A one-dimensional cluster A₂BC with contact forces

The real line holds two bosons A of mass 2, one particle B of mass 1 and one particle C of mass 4. H = Σpᵢ²/2mᵢ + Σgᵢⱼδ(xᵢ − xⱼ) over six pairs (ħ = 1), where g(AA) = −3, g(AB) = −1, g(AC) = −4 and g(BC) = −1. Is A₂BC stable, and where is the bottom E of its spectrum?

Decimal bounds, including those on the margin of stability, are rounded outwards (lower ones down, upper ones up). Percentages come from the printed bounds.

A pair of reduced mass μ has the cusp exp(−κ|x|), with κ = −μg: κ(AA) = 3 × 1 = 3, κ(AB) = 1 × 2/3 = 2/3, κ(AC) = 4 × 4/3 = 16/3 and κ(BC) = 1 × 4/5 = 4/5. So A₂ is bound at −½ × 3 × 3 = −9/2, AB is bound at −½ × 2/3 × 1 = −1/3, AC is bound at −½ × 16/3 × 4 = −32/3 and BC is bound at −½ × 4/5 × 1 = −2/5.

Hall–Post: the internal kinetic energy is the sum of the pairs' relative ones with weights (mᵢ + mⱼ)/9, and each weight divides that pair's energy. That gives E ≥ −(9/2)/(4/9) − 2 × (1/3)/(1/3) − 2 × (32/3)/(2/3) − (2/5)/(5/9) = −8969/200 = −44.8450.

Barta: E is at least the least Hψ/ψ of any positive ψ. The product ψ of the six cusps cancels every δ, and decays in each gap at the rate a = Σκ of the pairs spanning it. With vᵢ = −∂ᵢ ln ψ/mᵢ, the six orderings up to reflection have
ordering | a | v | Hψ/ψ = −Σ½mv² | probability
AABC | 9, 12, 172/15 | −9/2, −3/2, 8/15, 43/15 | −81/4 − 9/4 − 32/225 − 3698/225 = −3517/90 | 0.0478
AACB | 9, 12, 32/15 | −9/2, −3/2, 37/15, 32/15 | −81/4 − 9/4 − 2738/225 − 512/225 = −665/18 | 0.2571
ABAC | 9, 49/5, 172/15 | −9/2, −4/5, −5/6, 43/15 | −81/4 − 8/25 − 25/36 − 3698/225 = −377/10 | 0.0586
ABCA | 9, 49/5, 9 | −9/2, −4/5, 1/5, 9/2 | −81/4 − 8/25 − 2/25 − 81/4 = −409/10 | 0.0746
ACAB | 9, 49/5, 32/15 | −9/2, −1/5, 23/6, 32/15 | −81/4 − 2/25 − 529/36 − 512/225 = −373/10 | 0.3148
BAAC | 32/15, 49/5, 172/15 | −32/15, −23/6, −5/6, 43/15 | −512/225 − 529/36 − 25/36 − 3698/225 = −341/10 | 0.2471
The least value, in ABCA, proves E ≥ −409/10 = −40.9000. The probabilities go as 1/Πa, and averaging with their unrounded values gives E ≤ −33925/922 ≤ −36.7950.

The v need not be a gradient. Squaring ∂ᵢ + mᵢvᵢ proves E ≥ −max Σ½mv² whenever the separation speeds of two neighbours, before and after their exchange, add up to at least −2g: 6 for AA, 2 for AB, 8 for AC and 2 for BC. The optimum rounds to this, with v reversed and negated in mirror images.
ordering | v | Σ½mv²
AABC | −4.41, −1.41, 0.63, 2.76 | 36.86985
AACB | −4.5, −1.5, 2.42, 2.29 | 36.83485
ABAC | −4.33, −0.93, −0.97, 2.89 | 36.82645
ABCA | −4.23, −0.83, 0.17, 4.31 | 36.87125
ACAB | −4.41, −0.29, 3.79, 2.39 | 36.83645
BAAC | −2.48, −3.88, −0.88, 3 | 36.904
In ACAB, for instance, AC has 4.12 + 3.88 = 8 with CAAB, CA has 4.08 + 3.92 = 8 with AACB and AB has −1.4 + 3.4 = 2 with ACBA. Hence E ≥ −36.904.

For an upper bound, let the rate in a gap depend freely on the two groups that it separates: a = 8.9 for A–ABC, 2.3 for B–A₂C, 11.7 for C–A₂B, 12 for A₂–BC and 9.9 for AB–AC.
ordering | probability | v | Σ½mv² | contacts Σga
AABC | 0.0506 | −4.45, −1.55, 0.3, 2.925 | 39.36 | −26.7 − 12 − 11.7 = −50.4
AACB | 0.2576 | −4.45, −1.55, 2.425, 2.3 | 36.61 | −26.7 − 48 − 2.3 = −77
ABAC | 0.0614 | −4.45, −1, −0.9, 2.925 | 38.22 | −8.9 − 9.9 − 46.8 = −65.6
ABCA | 0.0807 | −4.45, −1, 0.25, 4.45 | 40.23 | −8.9 − 9.9 − 35.6 = −54.4
ACAB | 0.3122 | −4.45, −0.25, 3.8, 2.3 | 37.01 | −35.6 − 39.6 − 2.3 = −77.5
BAAC | 0.2375 | −2.3, −3.8, −0.9, 2.925 | 35.01 | −2.3 − 29.7 − 46.8 = −78.8
The unrounded entries give E ≤ −36.8279, and sums of 3, 8 and 24 such functions, with identical particles told apart and then symmetrized, give −36.8330, −36.8375 and −36.8389 (0.53 s).

Against E ≤ −36.8389, relative gaps are 22% for Hall–Post, 11% for Barta and 0.045% for the unrounded v, whose bound is −36.8556 (10 ms). Uncertified, the optimum's multipliers (and the trial state) give probability 0.309 (0.310) to ACAB, 0.257 (0.258) to AACB and 0.228 (0.233) to BAAC, the trial state's three likeliest orderings, while ⟨δ⟩ is 5.12 (5.10) for AA, 1.93 (1.91) for AB, 6.56 (6.57) for AC and 1.99 (2.00) for BC.

The same bound on the fragments gives thresholds of at least −33.6442 for B + A₂C, at least −12.1552 for A + ABC, −11 for AB + AC, at least −5.7933 for C + A₂B and −49/10 for A₂ + BC. So A₂BC is stable, by at least 3.1947, or about 8.7% of |E|.